Branching on symmetry in a 2-RDM bound: 6 electrons in 5 orbitals of aminocarbene with its C–H3 bond stretched to 2.75 Å

Aminocarbene (CH₃N, SMILES [CH]N), with its C–H3 bond stretched from 1.11 to 2.75 Å. Bond lengths in Å: C–N 1.30. We keep 6 electrons in 5 localized RHF/cc-pVDZ orbitals, and freeze the other 10. Filled in the mean field: 1 = sp(C), 2 = π(C–N), 3 = σ(C–H3). Empty: 4 = σ*(C–H3), 5 = π*(C–N).

H = Σ h_pq E_pq + ½ Σ (pq|rs)(E_pq E_rs − δ_qr E_ps), where E_pq = a_p†a_q + b_p†b_q, and a and b annihilate up and down electrons. Our bounds are for this finite model, defined by these rounded integrals, with h_pq = h_qp, (pq|rs) = (qp|rs) = (rs|pq) and all others zero. All energies are in millihartree.
h11 = −2440, h22 = −2240, h33 = −1632, h44 = −1968, h55 = −2130, h13 = −40, h14 = −33, h25 = −135, h34 = −374
(11|11) = 648, (11|22) = 339, (11|33) = 283, (11|44) = 458, (11|55) = 522, (22|22) = 569, (22|33) = 221, (22|44) = 325, (22|55) = 454, (33|33) = 390, (33|44) = 358, (33|55) = 266, (44|44) = 460, (44|55) = 424, (55|55) = 554
(12|12) = 15, (13|13) = 24, (14|14) = 70, (15|15) = 85, (23|23) = 2, (24|24) = 6, (25|25) = 110, (34|34) = 144, (35|35) = 6, (45|45) = 19
(11|13) = −9, (11|14) = −6, (11|25) = 103, (11|34) = 150, (22|13) = −3, (22|14) = −7, (22|25) = −91, (22|34) = 91, (33|13) = 15, (33|14) = 25, (33|25) = 28, (33|34) = −65, (44|13) = 8, (44|14) = 17, (44|25) = 60, (44|34) = 60, (55|13) = −1, (55|14) = 3, (55|25) = 49, (55|34) = 135
(12|15) = 33, (12|35) = 1, (12|45) = 2, (13|14) = 40, (13|25) = 1, (13|34) = −1, (14|25) = 4, (14|34) = −3, (15|23) = 1, (15|24) = 1, (15|35) = 3, (15|45) = 5, (23|24) = 3, (23|35) = 3, (23|45) = 5, (24|35) = 5, (24|45) = 8, (25|34) = 27, (35|45) = 11

We want a narrow window on the energy E of the lowest singlet. Does symmetry help more than further positivity conditions? The variational 2-RDM (two-electron reduced density matrix) lower bound, or bootstrap, is a semidefinite program. Its unknowns are the one- and two-body moments (expectation values), and it minimizes ⟨H⟩ under conditions that the true state meets. The moments that it finds, the minimizer, need not be those of any state. They can be taken real, and averaged over spin rotations and the changes of orbitals' signs that leave H unchanged. We start with the sum rules ⟨N⟩ = 6, ⟨E_pq N⟩ = 6⟨E_pq⟩ and ⟨S²⟩ = 0, and with ⟨O†O⟩ ≥ 0 for every O that removes two electrons (the P condition), adds two (Q) or moves one (G). Our plan from the start is to branch on a symmetry. In the first step we compare that with some cheap conditions, and then we set a target for the gap. At each later step we try further conditions, going on to larger ones, up to a limit, if none gains much. We shortlist them by their results, and from that list keep the cheapest that meets the target, or else the cheapest that gains at least three quarters as much as the best.

For orbital 1, say, α1 = a1†a1, β1 = b1†b1, α1′ = 1 − α1, n1 = E11, m1 = 2 − n1, S1 is its spin, and z1 and s1 project on zero and single occupation. A configuration lists the number of electrons in each orbital. The upper bound comes from a trial state, here the lowest singlet eigenvector, at −7808.523. Its main configurations, with their weights rounded down, are 22200 82.7%, 22020 11.4%, 22110 2.6%, 20202 0.97%, 02202 0.88%, 12120 0.34%. Numbers are computed in floating point unless they are called proved. Proved bounds are rounded outwards. Unproved energies and gains can be off by 1 in their last digit, as we round them so that they add up. Working uses the printed numbers, an expectation value given without working uses the unrounded moments, and a 0 may be a small number rounded.

Step 1. P, Q and G give −7811.721, which leaves a gap of 3.198. We show a few of the moments, rounded, in units of 10⁻⁴. We mostly pick ones that differ a lot from the trial state's, or that a test below depends on.
moment | meaning | trial state | minimizer
m1m2 | holes in sp(C) times holes in π(C–N) | 5 | 162
m1n4 | holes in sp(C) times electrons in σ*(C–H3) | 270 | 563
m2n4 | holes in π(C–N) times electrons in σ*(C–H3) | 75 | 214
n4n5 | electrons in σ*(C–H3) times electrons in π*(C–N) | 139 | 408
S2·S3 | spin correlation of π(C–N) and σ(C–H3) | −15 | −64
E41² | a pair from sp(C) to σ*(C–H3) | −1043 | −1366
E42E53 | electrons from π(C–N) to σ*(C–H3) and from σ(C–H3) to π*(C–N) | −119 | −707
Against the trial state, the minimizer changes the terms of H that move no electrons by +3.99. Among the others, it saves most on moving a pair from sp(C) to σ*(C–H3) (−2.27), then two electrons from π(C–N) and σ(C–H3) to σ*(C–H3) and π*(C–N) (−1.94), then a pair from π(C–N) to π*(C–N) (−1.45).
With K = n4 + n5 electrons excited, ⟨K(K − 1)⟩/⟨K⟩ would be 1 for double excitations alone. It is 0.98 in the trial state and 1.14 in the minimizer, whose excitations come in larger bunches.

To find the numbered tests, we scan thousands of simple inequalities at the minimizer, and pick a few that it breaks, favouring short ones with a large estimated gain.

Erdahl's T2 condition is ⟨O†O + OO†⟩ ≥ 0 for any sum O of products of a creator followed by two annihilators. The three-body terms cancel.
(1) This tests the amplitude for moving a pair from sp(C) to π(C–N) with the T2 operators u = b1†a2a3, v = b2†a1a3 and w = b3†a1a2, writing (u,v) for ⟨u†v + vu†⟩.
(u,u) = ⟨β1′α2α3 + β1α2′α3′⟩ = ⟨β1′ − β1′α2′ − β1′α3′ + α2′α3′⟩ = 191 − 39 − 64 + 7 = 95
(v,v) = ⟨α1β2′α3 + α1′β2α3′⟩ = ⟨β2′ − α1′β2′ + α1′α3′ − β2′α3′⟩ = 163 − 39 + 44 − 49 = 119
(w,w) = ⟨α1α2β3′ + α1′α2′β3⟩ = ⟨β3′ + α1′α2′ − α1′β3′ − α2′β3′⟩ = 1343 + 42 − 64 − 49 = 1272
(u,v) = ⟨−a2†b2†b1a1⟩ = −114
(u,w) = ⟨a3†b3†b1a1⟩ = 251
(v,w) = ⟨−a3†b3†b2a2⟩ = 14
For O = 5u + 4v − w, (O,O) = 25(95) + 16(119) + 1272 + 40(−114) − 10(251) − 8(14) = −1631, which is impossible. The trial state gives 491. Mixing in 1631/2122 ≈ 77% of the trial state would repair it, so alone it can close at most that much of the gap.

T1 is like T2, but for products of three annihilators. T2′ extends T2 by letting each of its two squares add its own single annihilators, on any of the same orbitals, to O. Braces limit O to some orbitals. Three sets in braces give the orbitals for each of O's three factors. We can ask that a few orbitals have a positive reduced density matrix, with only the electron numbers and spins that the other orbitals can complete. Its higher moments are new unknowns, shared with any other condition on those orbitals.
A condition's cost is its number of Lagrange multipliers: one for an equation or inequality, and r(r + 1)/2 for each spin block with r rows, which makes 1000 for P, Q and G. Its least eigenvalue is that of its matrix at the current minimizer, in the moments' units, with a row for each distinct product of operators. Its gain is the rise in the bound when we add it and solve again. A density matrix has a row for each allowed state. Higher moments are chosen to make the least eigenvalue as large as possible, even where kept conditions share them.
To search for good orbitals for a type of condition, we estimate the gains of many choices, solve with up to three of the most promising, and list the best. Other candidates may just take the orbitals of a numbered test. In all we solve with 11 conditions, and list 5.
condition | cost | least eigenvalue | gain
(1) alone | 1 | – | 0.363
T1 on {1,2} | 3 | 9687 | 0.000
(1) with any coefficients | 6 | −40 | 0.434
density matrix of {2,3} | 15 | −0.91 | 0.017
T2′ on {1}†{1}{3,4} | 58 | −13 | 0.086

Now consider symmetry. Every term of H changes the number of electrons in {2,5} by an even amount, so an eigenstate can be taken to have a definite parity there, which is that of the number of singly occupied orbitals.
{2,5} is even in the trial state, which requires −s2 + s5 = 0. The minimizer has ⟨−s2 + s5⟩ = −78 + 46 = −32, which shows that it mixes in the other parity.

We can add the density matrix of such a set with both parities, or branch: solve once with only its even states and once with only its odd ones, and take the lower of the two bounds.
orbitals | both parities | even | odd | gain
{2,5} | −7811.721 | −7811.193 | −7695.772 | 0.528
As planned, we branch on {2,5}, which gains more than the best of the conditions above, though we put a low cap on their cost. Adding all of T1 instead would gain 1.476 at a cost of 875. The odd branch is already above the trial state, so only the even one needs more work, and its gap is 2.670. We set a target of 0.7. From now on, a density matrix keeps only the states that can occur in that branch.

Step 2.
moment | meaning | trial state | minimizer
z2 | π(C–N) empty | 108 | 133
m1n4 | holes in sp(C) times electrons in σ*(C–H3) | 270 | 571
n4n5 | electrons in σ*(C–H3) times electrons in π*(C–N) | 139 | 477
S2·S4 | spin correlation of π(C–N) and σ*(C–H3) | 6 | 25
E41² | a pair from sp(C) to σ*(C–H3) | −1043 | −1376
⟨K(K − 1)⟩/⟨K⟩ is 1.19, against 0.98 in the trial state.

(2) The spin of π(C–N) can't pair fully with σ(C–H3) and π*(C–N) at once. They have spin j ≤ 1, and its product with a spin ½ is at least −(j + 1)/2. So S2·(S3 + S5) ≥ −s2.
⟨s2 + S2·S3 + S2·S5⟩ = 45 + (−33) + (−24) = −12, which is impossible. The trial state gives 2.

(3) The spin of σ*(C–H3) can couple to π(C–N) only while that holds one electron, and S2·S4 is −¾ in a singlet and ¼ in a triplet. So S2·S4 ≤ ¼ s2.
⟨¼ s2 − S2·S4⟩ = ¼(45) − 25 = −13.75, which is impossible. The trial state gives 1.9.

Doublet or quartet limits O to that spin.
We solve with 21 conditions, and list 10.
condition | cost | least eigenvalue | gain
(2) alone | 1 | – | 0.078
(1) with any coefficients | 6 | −44 | 0.328
density matrix of {2,4} | 15 | −7.0 | 0.092
(3) for every choice of orbitals | 20 | – | 0.092
density matrix of {2,3,5} | 33 | −5.4 | 0.166
doublet T1 on {1,3,4} | 36 | −36 | 0.215
T1 on {1,3,4} | 37 | −36 | 0.215
quartet T2 on {2,5}†{3,4}{2,4,5} | 55 | −38 | 0.360
quartet T2 on {1,2,3,5}†{1,3}{2,3} | 78 | −46 | 0.352
density matrix of {1,3,4,5} | 151 | −22 | 1.833
We keep the density matrix of {1,3,4,5}, and the gap falls to 0.837.

Step 3.
moment | meaning | trial state | minimizer
m2 | holes in π(C–N) | 248 | 273
m3n4 | holes in σ(C–H3) times electrons in σ*(C–H3) | 5043 | 5064
S4·S5 | spin correlation of σ*(C–H3) and π*(C–N) | −15 | −6
E52² | a pair from π(C–N) to π*(C–N) | −2028 | −2117
E42E45 | electrons from π(C–N) to σ*(C–H3) and from π*(C–N) to σ*(C–H3) | −11 | −56

(4) This tests the amplitude for moving a pair from sp(C) to σ*(C–H3) with the T1 operators u = a3a4b4, v = a2a3b5, w = a1a4b4 and x = a1b1a3.
(u,u) = ⟨α3α4β4 + α3′α4′β4′⟩ = ⟨α3′ − α3′α4 − α3′β4 + α4β4⟩ = 52
(v,v) = ⟨α2α3β5 + α2′α3′β5′⟩ = ⟨β5 + α2′α3′ − α2′β5 − α3′β5⟩ = 106
(w,w) = ⟨α1α4β4 + α1′α4′β4′⟩ = ⟨α1′ − α1′α4 − α1′β4 + α4β4⟩ = 1273
(x,x) = ⟨α1β1α3 + α1′β1′α3′⟩ = ⟨1 − α1′ − β1′ − α3′ + α1′β1′ + α1′α3′ + β1′α3′⟩ = 8528
(u,v) = ⟨−a4†b4†b5a2⟩ = 28
(u,w) = ⟨−a3†a1 + a3†a1α4 + a3†a1β4⟩ = 170
(u,x) = ⟨a4†b4†b1a1⟩ = −532
(v,w) = 0
(v,x) = ⟨−a2†b5†b1a1⟩ = 1
(w,x) = ⟨−a4†b4†b1a3⟩ = −384
For O = 17u − 4v − 2w + x, (O,O) = 289(52) + 16(106) + 4(1273) + 8528 − 136(28) − 68(170) + 34(−532) + 16(0) − 8(1) − 4(−384) = −1584, which is impossible. The trial state gives 1411. So alone it can close at most 1584/2995 ≈ 53% of the gap.

A triangle inequality says that the probabilities of an occupation pattern on three spin orbitals and of its opposite have a nonnegative sum.
We solve with 13 conditions, and list 8.
condition | cost | least eigenvalue | gain
(4) alone | 1 | – | 0.009
(4) with any coefficients | 10 | −5.2 | 0.013
T1 on {1,2,3} | 37 | 8362 | 0.000
T1 on {2,5}{3,4}{3,4} | 39 | −3.0 | 0.003
quartet T2 on {2,5}†{3,4}{2,4,5} | 55 | −4.7 | 0.051
T2 on {2,5}†{1,4}{3,4} | 126 | −4.0 | 0.008
density matrix of {2,3,4,5} | 154 | −3.0 | 0.759
all triangle inequalities | 240 | 1.3 | 0.000
We keep the density matrix of {2,3,4,5}, and the gap falls to 0.078.

That meets the target. Without branching, the same additions and the density matrix of {2,5} with both parities would leave 0.081. For comparison, the even branch would leave 1.584 with all of T1 at a cost of 875, or 0.032 with all of T2′ at a cost of 10455.

For the conditions that we kept, the Lagrange multipliers write H as a constant plus terms with nonnegative expectation values (a sum-of-squares certificate, too long to print). Rounding them and the trial state, checking in exact arithmetic and rounding the result outwards proves that the odd branch is at least −7695.772, and that −7808.602 ≤ E ≤ −7808.522.
Evaluating the certificate in the trial state shows where the remaining gap is, rounded so as to add up: 0.039 in Q, 0.025 in G, 0.010 in the density matrix of {1,3,4,5} and 0.004 in the density matrix of {2,3,4,5}. The other conditions have under 0.001 each.